Is there a bond in the 7iγ state of an electron and the charges 1 and 1/3?

An electron in ℝ³ has H = −½Δ − 1/r_A − 1/(3r_B) in atomic units, with A and B fixed R apart. In ξ = (r_A+r_B)/R and η = (r_B−r_A)/R, the level that becomes 7i in the united atom, 7iγ, has axial angular momentum m = 4, no node in ξ and 2 nodes in η. With its energy E(R), does W = E + 1/(3R) have a well, or dip under its limit at infinite R?

Bounds are rounded outwards (lower ones down, upper ones up), with the well's depth rounded down and distances after "good to" up. The percentage comes from the printed numbers.

5gγ, 6hγ and 7iγ never cross, so at large R they end at −1/50 (n = 5 on A), −1/72 (n = 6 on A) and −1/98 (n = 7 on A), 7iγ with parabolic numbers n₁ = 0, n₂ = 2. There W ≈ −1/98 − 7/R² + 196/R³ (uncertified), which attracts at long range through the n = 7 state's dipole in the field of charge 1/3.

With E = −2p²/R², 2r_Ar_B(H−E) is the sum of X = −∂(ξ²−1)∂ + 16/(ξ²−1) + p²(ξ²−1) − (4/3)Rξ on ξ > 1 and Y = −∂(1−η²)∂ + 16/(1−η²) + p²(1−η²) − (2/3)Rη on |η| < 1. X's lowest eigenvalue α and Y's third β grow with p and cancel at the level, so 7iγ lies above a trial energy exactly when α + β > 0 there. On Laguerre and Legendre series, X and Y are diagonal plus a sum of squares. Dropping the squares beyond a cut gives exact floors under α and β, and zeroing the coefficients beyond it gives ceilings.
An uncertified scan of the curve suggests three distances, and their energies the trial value W = −0.0107, where p² = (1/6)R + 0.00535R²:
R = 60, p² ≈ 29.260: α ≥ −61.7 and β ≥ 62.4, so α + β ≥ 0.7.
R = 80, p² ≈ 47.573: α ≤ −74.9 and β ≤ 74.8, so α + β ≤ −0.1.
R = 100, p² ≈ 70.167: α ≥ −87.8 and β ≥ 88.2, so α + β ≥ 0.4.
So W is under −0.0107 at 80 but above it at 60 and 100, and has a minimum between. Shorter cuts at N Laguerre and L Legendre terms show how many that takes:
N | L | W(60) ≥ | W(80) ≤ | W(100) ≥ | well? | time
2 | 4 | −0.017616 | −0.008961 | −0.030768 | undecided | 10 ms
2 | 6 | −0.012471 | −0.010156 | −0.016860 | undecided | 10 ms
2 | 8 | −0.011080 | −0.010606 | −0.012305 | undecided | 10 ms
2 | 10 | −0.010965 | −0.010664 | −0.011223 | undecided | 10 ms
3 | 12 | −0.010545 | −0.010721 | −0.010652 | yes | 10 ms
4 | 14 | −0.010532 | −0.010723 | −0.010640 | yes | 20 ms

Closer triples narrow it. W(78) is at least 8.0×10⁻⁷ under W(76) and 1.8×10⁻⁶ under W(80). W(77.6) is at least 6.1×10⁻⁹ under W(77.4) and 2.1×10⁻⁸ under W(77.8). So a minimum lies within 0.2 of 77.6, where W ≤ −0.010725.

Here are more enclosures along 7iγ. The kinetic energy T, and W's slope, which the virial theorem gives as −(W+T)/R from unrounded values, are uncertified.
R | E | W + 1/98 | T | slope
47 | [−0.016900, −0.016899] | [0.000396, 0.000398] | 0.0141 | −9.2×10⁻⁵
62 | [−0.015960, −0.015959] | [−0.000380, −0.000378] | 0.0120 | −2.3×10⁻⁵
78 | [−0.015000, −0.014999] | [−0.000523, −0.000521] | 0.0107 | 3×10⁻⁷
97 | [−0.014092, −0.014091] | [−0.000452, −0.000450] | 0.0102 | 5.2×10⁻⁶
120 | [−0.013322, −0.013321] | [−0.000341, −0.000339] | 0.0100 | 4.2×10⁻⁶
190 | [−0.012118, −0.012117] | [−0.000160, −0.000158] | 0.0101 | 1.5×10⁻⁶
300 | [−0.011385, −0.011384] | [−0.000070, −0.000068] | 0.0101 | 4.3×10⁻⁷

To cover the gaps between these points, note that the product RE falls as R grows, with slope −T. So a floor under E at R keeps W ≥ −0.0112 inwards as far as (RE + 1/3)/(−0.0112):
E(300) ≥ −0.01139 gives RW ≥ −3.417 + 1/3, good to 276.
E(276) ≥ −0.0115 gives RW ≥ −3.174 + 1/3, good to 254.
E(254) ≥ −0.01162 gives RW ≥ −2.95148 + 1/3, good to 234.
E(234) ≥ −0.01174 gives RW ≥ −2.74716 + 1/3, good to 216.
E(216) ≥ −0.01188 gives RW ≥ −2.56608 + 1/3, good to 200.
E(200) ≥ −0.01202 gives RW ≥ −2.404 + 1/3, good to 185.
E(185) ≥ −0.01218 gives RW ≥ −2.2533 + 1/3, good to 172.
E(172) ≥ −0.01234 gives RW ≥ −2.12248 + 1/3, good to 160.
E(160) ≥ −0.01251 gives RW ≥ −2.0016 + 1/3, good to 149.
E(149) ≥ −0.01269 gives RW ≥ −1.89081 + 1/3, good to 139.1.
In all, 35 steps reach 0, the shortest 3.0 long at R = 68.5. W ≥ −0.0108 takes 99 steps (0.9 s). W ≥ −0.01074 takes 221 steps (1.9 s).

So the least W for R ≤ 300 is in [−0.01074, −0.010725], a gap of 2.9% of the depth 0.000520 that comes next. 7iγ is bound by at least 0.000520 hartree (0.014 eV) against −1/98. Multiplying both charges by t, at R/t, multiplies E by t² and the repulsion by t³, so it stays bound for t < 1 + 0.000520×77.6/(1/3), which is at least 1.12.